A Delsarte–Yudin test of the axes through a Reed–Solomon code of length 4 and dimension 2 over GF(4) as a ground state of 1/r³ on ℝP¹¹

N = 16 undirected axes in ℝ¹² act as classical particles. Two at an angle θ have the distance r = sin θ. The energy E sums 1/r³ over all 120 pairs, and E₀ is its minimum. The candidate is the axes through the values of all polynomials of degree below 2 over GF(4) at 4 fixed points, with each symbol replaced by a vertex of a regular tetrahedron centred at 0 and the whole vector normalized.

Bounds are rounded outwards (lower ones down, upper ones up). Unlike other decimals, differences from a bound (also as percentages) use its printed value.

Words that differ in w places have the inner product 1 − (1/3)w. Any 2 symbols determine a word, so inclusion–exclusion counts its partners as 12 at w = 3, 3 at w = 4. For axes these inner products are squared.

With t = cos²θ, a pair has f(t) = 1/(1 − t)^(3/2). The zonal polynomials of ℝP¹¹ are P₁ = (12t − 1)/11, P₂ = (224t² − 84t + 3)/143, P₃ = (384t³ − 288t² + 48t − 1)/143, … Decimals are calculated from unrounded values, and then rounded.
t | partners n | f | P₁ | P₂ | P₃
0 | 12 | 1 | −1/11 | 3/143 | −1/143
1/9 | 3 | 1.193243 | 1/33 | −289/11583 | 317/34749
So E/N = ½ Σ n f = 7.78986. The candidate's structure factors S_k = 1 + Σ n P_k are S₁ = 0, S₂ = 4544/3861, S₃ = 10928/11583, so it's a 1-design. Any configuration's S_k are sums of squares, and for h = Σ c_k P_k,
2E/N = 16c₀ − h(1) + Σ n (f − h) + Σ_(k≥1) c_k S_k.
A bound needs h ≤ f and c₁, c₂, … ≥ 0.

Interpolating f at its own 0, 1/9, 1/9 gives Newton coefficients 1, 1.739184, 2.469715, and h = 1.166166 + 2.191672 P₁ + 1.576649 P₂. It proves E₀/N ≥ 6.8620, and misses the candidate by (c₂S₂)/2 ≈ 0.928.

With S₁ = 0 the 15 partners have the mean t = 1/45, so Jensen's inequality suggests a tangent there. At t = 1/45, f = 1.034284 and f′ = 1.586685, so the tangent is h = 1.131248 + 1.454462 P₁. The slack f − h = (t − 1/45)² f⁽²⁾(ξ)/2 is nonnegative, like every derivative of f. Hence E₀/N ≥ (16c₀ − h(1))/2 ≈ (16 × 1.131248 − 2.58571)/2, and
7.7571 ≤ E₀/N ≤ 7.7899.

These bounds differ by 0.0328, which is 3.0% of the 1.08 saved over random positions. Of the slack, 17.9% comes from t = 0 and 82.1% from t = 1/9. The candidate is not a ground state: numerical descent reaches a verified E/N ≤ 7.7617, which is below the candidate's E/N by 0.0282, or 86% of the gap. So 7.7571 ≤ E₀/N ≤ 7.7617.